How low can the lattice energy of rigid-ion Mg₂Nb₂O₇ be, over all crystal structures?

Ions are modelled as classical hard spheres with central point charges: Mg²⁺ of radius 0.7 Å, Nb⁵⁺ of radius 0.65 Å and O²⁻ of radius 1.4 Å. Two ions that don't overlap have the energy Z_i Z_j/r, with r in Å, so the unit is e²/(4πε₀ Å), about 14.4 eV. The radii only define a model, which needn't reproduce a real compound. Bound E₀, the infimum of the Ewald energy per formula unit over all periodic arrangements with the composition Mg₂Nb₂O₇, at any density and with any cell.

Bounds are rounded outwards (lower ones down, upper ones up). Gaps come from the printed bounds.

Onsager spreads each charge over its ion's surface. By Newton's theorem no pair energy changes, and the total with the self-energies Z²/(2R) is a nonnegative field energy. So E₀ ≥ −(8/0.7 + 50/0.65 + 28/1.4)/2 ≈ −(11.4286 + 76.9231 + 20)/2 ≥ −54.2. Shells of like sign may overlap, since that only lowers their repulsion. So the cations' shells can grow by δ if the anions' shrink by δ. The best δ solves 8/(0.7 + δ)² + 50/(0.65 + δ)² = 28/(1.4 − δ)², and δ = 0.56 gives E₀ ≥ −(8/1.26 + 50/1.21 + 28/0.84)/2 ≈ −(6.3492 + 41.3223 + 33.3333)/2 ≥ −40.51.

The contact distances are Mg–Mg 1.4, Mg–Nb 1.35, Mg–O 2.1, Nb–Nb 1.3, Nb–O 2.05, O–O 2.8, and the radius ratios are 0.50 and 0.46. Each structure type (or its antitype) below has its free parameters tuned within a range and is shrunk until ions touch. Only the nearest shells are listed.
type | O around Mg | O around Nb | touching, to 0.5% | volume (Å³) | E, at most
pyrochlore | 2 at 2.33, 6 at 2.72 | 6 at 2.05, 6 at 3.94 | Nb–O | 157 | −31.96
The first is Fd-3m (origin choice 1) with a = 10.78, Mg at (5/8, 5/8, 5/8), Nb at (1/8, 1/8, 1/8), O at (0.195, 0, 0) and (1/2, 1/2, 1/2).
The pyrochlore type lies 8.55 above the better smearing bound. No shells overlap in it, so all of that is field energy.

More generally, replace each pair energy by a smooth h_ij(r) that is no larger beyond contact. If the matrix of Fourier transforms ĥ_ij(k) is positive semidefinite, the sum of h over all pairs and self-pairs is a sum of squares over k, so E₀ ≥ −[2h_MgMg(0) + 2h_NbNb(0) + 7h_OO(0)]/2. A semidefinite program takes h_ij as a Gaussian-smoothed pair energy plus a polynomial in r² times a Gaussian, and interval arithmetic verifies it. Its dual is the relaxed optimum, a set of neighbour shells (uncertified, and counted only above 0.02 neighbours) that no crystal need have. Gaps are relative to the best lattice energy found.
method | O touching Mg | O touching Nb | h_MgMg(0), h_NbNb(0), h_OO(0) | lower bound | gap | seconds (per Gaussian width)
ionic radii | – | – | 5.714, 38.462, 2.857 | −54.2 | 70% | –
shifted radii | – | – | 3.175, 20.661, 4.762 | −40.51 | 27% | –
degree 3 | 3.87 | 9.52 | 2.367, 15.269, 5.065 | −35.37 | 11% | 0.3
degree 7 | 3.27 | 8.22 | 2.400, 15.468, 4.682 | −34.26 | 7.2% | 1.2
degree 15 | 3.22 | 8.13 | 2.4003, 15.4704, 4.6602 | −34.19 | 7.0% | 2.7
degree 23 | 3.22 | 8.13 | 2.400, 15.472, 4.659 | −34.18 | 6.9% | 5.0
So −34.18 ≤ E₀ ≤ −31.96.

nearest shells | relaxed optimum | pyrochlore type
Mg around Mg | 11.3 at 3.68, 0.65 at 4.45 | 6 at 3.81, 12 at 6.60
Nb around Mg | 0.58 at 3.63, 0.47 at 5.81 | 6 at 3.81, 6 at 5.39
O around Mg | 3.22 at 2.10, 7.86 at 3.84 | 2 at 2.33, 6 at 2.72
Nb around Nb | 12.3 at 3.58, 1.11 at 4.34 | 6 at 3.81, 12 at 6.60
O around Nb | 8.13 at 2.05, 20.7 at 3.79 | 6 at 2.05, 6 at 3.94
O around O | 12.2 at 2.80, 11.5 at 4.19 | 3.43 at 2.82, 3.43 at 2.97
Without the hard cores between like charges, the bound falls to −36.27, and the optimum has O–O pairs at 2.24.